The mixture A₂B₂ in a three-dimensional trap, with Gaussian forces

Two bosons A of mass 1 and two bosons B of mass 6 move in ℝ³, each with p²/2m + ½mx² (ħ = ω = 1). A pair at distance r has V = −0.5 exp(−r²) for AA, V = 2 exp(−r²) for AB and V = −0.5 exp(−r²) for BB. E is the ground-state energy.

Bounds, including those on the pairs' levels, are rounded outwards (lower ones down, upper ones up). The gap and percentages come from the printed numbers.

The total mass is 2 + 12 = 14. Post's identity makes H − 3/2 a sum of pair terms ½wp² + ½kr² + V, with k = mm′/14 and w = (m + m′)²/(14mm′). Bazley's projection certifies their levels.
pair | number | k | w | √(wk) | first order | level ≥
AA | 1 | 1/14 | 2/7 | 0.14286 | 0.2143 − 0.0962 | 0.0833
AB | 4 | 3/7 | 7/12 | 0.5000 | 0.7500 + 0.6271 | 1.1924
BB | 1 | 18/7 | 2/7 | 0.8571 | 1.2857 − 0.3248 | 0.9552
So E ≥ 1.5 + 0.0833 + 4 × 1.1924 + 0.9552 = 7.3081.

The internal kinetic energy of A₂ and B₂ can be reshared, since any normalized mix of pᵢ − P/N, pⱼ − P′/N′ and two species' relative momentum is conjugate to r, with P and P′ their total momenta. A share s from N bosons of total mass M gives like pairs w = 4s/M, and n unlike pairs √w = Σ√(s(N − 1)²/Mn) + √((M + M′)²/14MM′n). A gives 0.371 (was 1/7) to AA and 0.629 (was 6/7) to AB; B gives 0.061 (was 1/7) to AB and 0.939 (was 6/7) to BB (0.33 s to optimize).
pair | w, rounded down | √(wk) | first order | level ≥
AA | 0.371 × 2 ≥ 0.74200 | 0.2302 | 0.3453 − 0.0576 | 0.2755
AB | [√(0.629 × 1/8) + √(0.061 × 1/48) + √(7/48)]² ≥ 0.48710 | 0.456899 | 0.6853 + 0.6734 | 1.1479
BB | 0.939 × 1/3 ≥ 0.31300 | 0.8971 | 1.3457 − 0.3192 | 1.0208
Now E ≥ 1.5 + 0.2755 + 4 × 1.1479 + 1.0208 = 7.3879.

From above take exp(−½Σar²), with a = 0.11 for AA, 0.24 for AB and 2.9 for BB. A pair has ⟨r²⟩ = (3/2)R and ⟨exp(−r²)⟩ = (1 + R)^(−3/2), where R is its resistance in a network of conductances a. Modes within A have stiffness 2 × 0.11 + 2 × 0.24 = 0.7 and within B have stiffness 2 × 0.24 + 2 × 2.9 = 6.28. Energies are rounded up.
pair | R | (3/4)a(1/m + 1/m′) | (3/4)kR | ⟨V⟩ | all such pairs
AA | 2/0.7 ≈ 2.857 | 0.1650 | 0.1531 | −0.0660 | 0.2521
AB | (1/2)/0.7 + (1/2)/6.28 + 1/0.9600 ≈ 1.8356 | 0.2100 | 0.5901 | 0.4189 | 4.8760
BB | 2/6.28 ≈ 0.31847 | 0.7250 | 0.6142 | −0.3302 | 1.0090
With the centre of mass, E ≤ 7.6371.

So 7.3879 ≤ E ≤ 7.6371. The gap 0.2492 is 12% of the trial state's Σ|⟨V⟩| = 2.07, and resharing closed 24% of Post's. Gaussians of the unrounded widths overshoot the reshared levels by totals of 0.0064 for AA, 0.2405 for AB and 0.0003 for BB, leaving 0.0020 for the trial state's extra kinetic energy and rounding. Repulsion wins, as E is above the free 6.

Changing only AB gives:
V for AB | A's share to AB | Post | reshared | upper
−2 exp(−r²) | 0.87 | 2.223 | 2.276 | 2.336
exp(−r²) | 0.661 | 6.590 | 6.654 | 6.717
4 exp(−r²) | 0.651 | 8.170 | 8.241 | 9.072